The 6gγ level of NeH¹⁰⁺ at R = 3 bohr

An electron in ℝ³ has H = −½Δ − 10/r_A − 1/r_B in atomic units, with A and B fixed 3 apart. In ξ = (r_A+r_B)/3 and η = (r_B−r_A)/3, 6gγ has axial angular momentum m = 4, one node in ξ and no node in η. We enclose the 6gγ eigenvalue E.

Bounds are rounded outwards (lower ones down, upper ones up). Gaps and percentages come from the printed numbers, unless stated otherwise.

At R = 0 the level is the 6g state of charge 11, at −121/72. At large R, 6gγ becomes A's n = 6 parabolic state with n₁ = 1, n₂ = 0, at −25/18.

With E = −(2/9)p², 2r_Ar_B(H−E) splits into
X = −∂(ξ²−1)∂ + 16/(ξ²−1) + p²(ξ²−1) − 33ξ on ξ > 1 and Y = −∂(1−η²)∂ + 16/(1−η²) + p²(1−η²) − 27η on |η| < 1.
Let α be X's second eigenvalue, and β Y's lowest. Both grow with p, and they cancel at the p of 6gγ. So any p and λ with α ≥ λ ≥ −β prove E ≥ −(2/9)p², and the reverse inequalities prove the reverse.

For a lower bound take p = 2.68 and λ = −19.8, and put ν = 33/2p = 825/134 and x = 5.36(ξ−1). Expand in Laguerre functions, f = x² e^(−x/2) Σ cₖLₖ⁽⁴⁾(x), whose squared norms go as the binomials C(k+4,4). X is the diagonal 10.72(k+5/2) − ν(ν−1) − 33, plus D†D with D = x d/dx + x/2 − 691/134, minus 42.88/(x+10.72). D†D is a sum of squares that link neighbouring k. The last term is −4 plus more squares, since f²x/(x+10.72) is the minimum of (f−d)² + xd²/10.72 over a second series d with coefficients dₖ. Dropping the squares that reach k ≥ 4 can only lower X + 19.8. It leaves a diagonal tail ≥ 20.7 and this form, exact in the proof and rounded here:
−22.15c₀² − 57.14c₁² − 10.63c₂² + 350.4c₃² + (3.157c₀ + 5c₁)² + 5(2.157c₁ + 6c₂)² + 15(1.157c₂ + 7c₃)² + 4(c₀ − d₀)² + 20(c₁ − d₁)² + 60(c₂ − d₂)² + 140(c₃ − d₃)² + 1.866(d₀ − d₁)² + 11.19(d₁ − d₂)² + 39.18(d₂ − d₃)².
Gaussian elimination, here and below on the exact form, gives the pivots 5.87 (d₀), −10.9 (c₀), 32.6 (d₁), 19.3 (c₁), 104 (d₂), 21.0 (c₂), 156 (d₃), 498 (c₃). Each negative one counts an eigenvalue under λ, and with one negative pivot, α ≥ −19.8.

On series Σ (2l+1)uₗPₗ⁽⁴⁾(η) of associated Legendre functions, Y − 19.8 has the form Σ C(l+4,8)[(2l+1)(l²+l−46.8)uₗ² + 27(l+5)(uₗ−uₗ₊₁)² + 7.1824(l+5)(l+6)(uₗ−uₗ₊₂)²/(2l+3)]. Dropping the squares that reach l ≥ 10 leaves a tail ≥ 63.2 and this symmetric 6×6 band matrix:
l | diagonal | to l+1 | to l+2 | pivot
4 | 60.57 | −243 | −58.77 | 60.6
5 | 1557 | −2430 | −547.0 | 582
6 | 15890 | −13365 | −2844 | 3619
7 | 101017 | −53460 | −10875 | 30890
8 | 442107 | −173745 | – | 299133
9 | 1.241×10⁶ | – | – | 1.11×10⁶
With no negative pivot, β ≥ 19.8 and E ≥ −(2/9)(2.68)² ≥ −1.597.

For an upper bound keep every square, but set the coefficients with k ≥ 4 or l ≥ 10 to zero, which can only raise α and β. At p = 2.67, λ = −19.9 and ν = 550/89, X + 19.9 gives
−22.41c₀² − 58.65c₁² − 15.75c₂² + 337.1c₃² + (3.180c₀ + 5c₁)² + 5(2.180c₁ + 6c₂)² + 15(1.180c₂ + 7c₃)² + 35(0.1798c₃)² + 4(c₀ − d₀)² + 20(c₁ − d₁)² + 60(c₂ − d₂)² + 140(c₃ − d₃)² + 1.873(d₀ − d₁)² + 11.24(d₁ − d₂)² + 39.33(d₂ − d₃)² + 104.9d₃²,
with pivots 5.87 (d₀), −11.0 (c₀), 32.7 (d₁), 18.4 (c₁), 104 (d₂), 2.42 (c₂), 203 (d₃), −6380 (c₃), so α < −19.9. Y − 19.9 gives Σ C(l+4,8)[(2l+1)(l²+l−46.9)uₗ² + 27(l+5)(uₗ−uₗ₊₁)² + 7.1289(l+5)(l+6)(uₗ−uₗ₊₂)²/(2l+3)], which is about −82 at (u₄, u₅, u₆, u₇, u₈, u₉) = (500, 117, 23, 4, 1, 0). So β < 19.9 and E < −1.584.

Keeping N Laguerre and L Legendre terms, and tuning p, gives these bounds on E. The spreads are the distances between the two bounds on α, and on β, at the true p.
N | L | α spread | β spread | lower | upper | gap/(−E) | time
0 | 0 | – | – | −3.64 | none | – | 7 ms
3 | 2 | 0.3 | 20 | −2.49 | −1.52 | 61% | 9 ms
3 | 4 | 0.3 | 1 | −1.644 | −1.582 | 3.9% | 9 ms
4 | 6 | 0.0002 | 0.005 | −1.58892 | −1.58872 | 0.013% | 10 ms
4 | 8 | 0.0002 | 9×10⁻⁶ | −1.5887382 | −1.5887325 | 0.00036% | 10 ms
5 | 8 | 1×10⁻⁶ | 9×10⁻⁶ | −1.58873511 | −1.58873477 | 2.1×10⁻⁵% | 9 ms
6 | 10 | 2×10⁻⁸ | 6×10⁻⁹ | −1.58873479793 | −1.58873479698 | 6.0×10⁻⁸% | 10 ms
The first row, with no squares, solves 14p + 16.5/p − 272.25/p² = 44. With long cuts but one whole group of squares omitted, the bound is −2.43 without 27(1−η) (53% too low), −1.90 without D†D (20% too low), −1.83 without p²(1−η²) (15% too low) and −1.640 without the differences of the dₖ (3.2% too low).

Uncertified, the eigenfunctions of X and Y for 6gγ have ⟨ξ⟩ = 2.433, ⟨ξ²⟩ = 6.827, ⟨η⟩ = 0.415 and ⟨η²⟩ = 0.229. So ⟨1/r_A⟩ = (2/3)(2.433 + 0.415)/(6.827 − 0.229) = 0.288, ⟨1/r_B⟩ = (2/3)(2.433 − 0.415)/(6.827 − 0.229) = 0.204. Their unrounded values give ⟨−½Δ⟩ = 1.49 and, by the virial theorem, dE/dR = 0.032.

Changing the number of ξ nodes from 1, cuts that reach a gap of 0.01% before rounding give:
level | ξ, η nodes | p | N | L | E
5gγ | 0, 0 | 3.2 | 3 | 7 | [−2.2607, −2.2605]
6gγ | 1, 0 | 2.7 | 4 | 7 | [−1.5888, −1.5887]
7gγ | 2, 0 | 2.3 | 5 | 6 | [−1.1772, −1.1770]
8gγ | 3, 0 | 2.0 | 8 | 6 | [−0.90688, −0.90684]
9gγ | 4, 0 | 1.8 | 11 | 6 | [−0.71997, −0.71995]
Written as −121/(2(n−δ)²), their midpoints have the quantum defects δ ≈ −0.173, −0.171, −0.169, −0.168 and −0.167.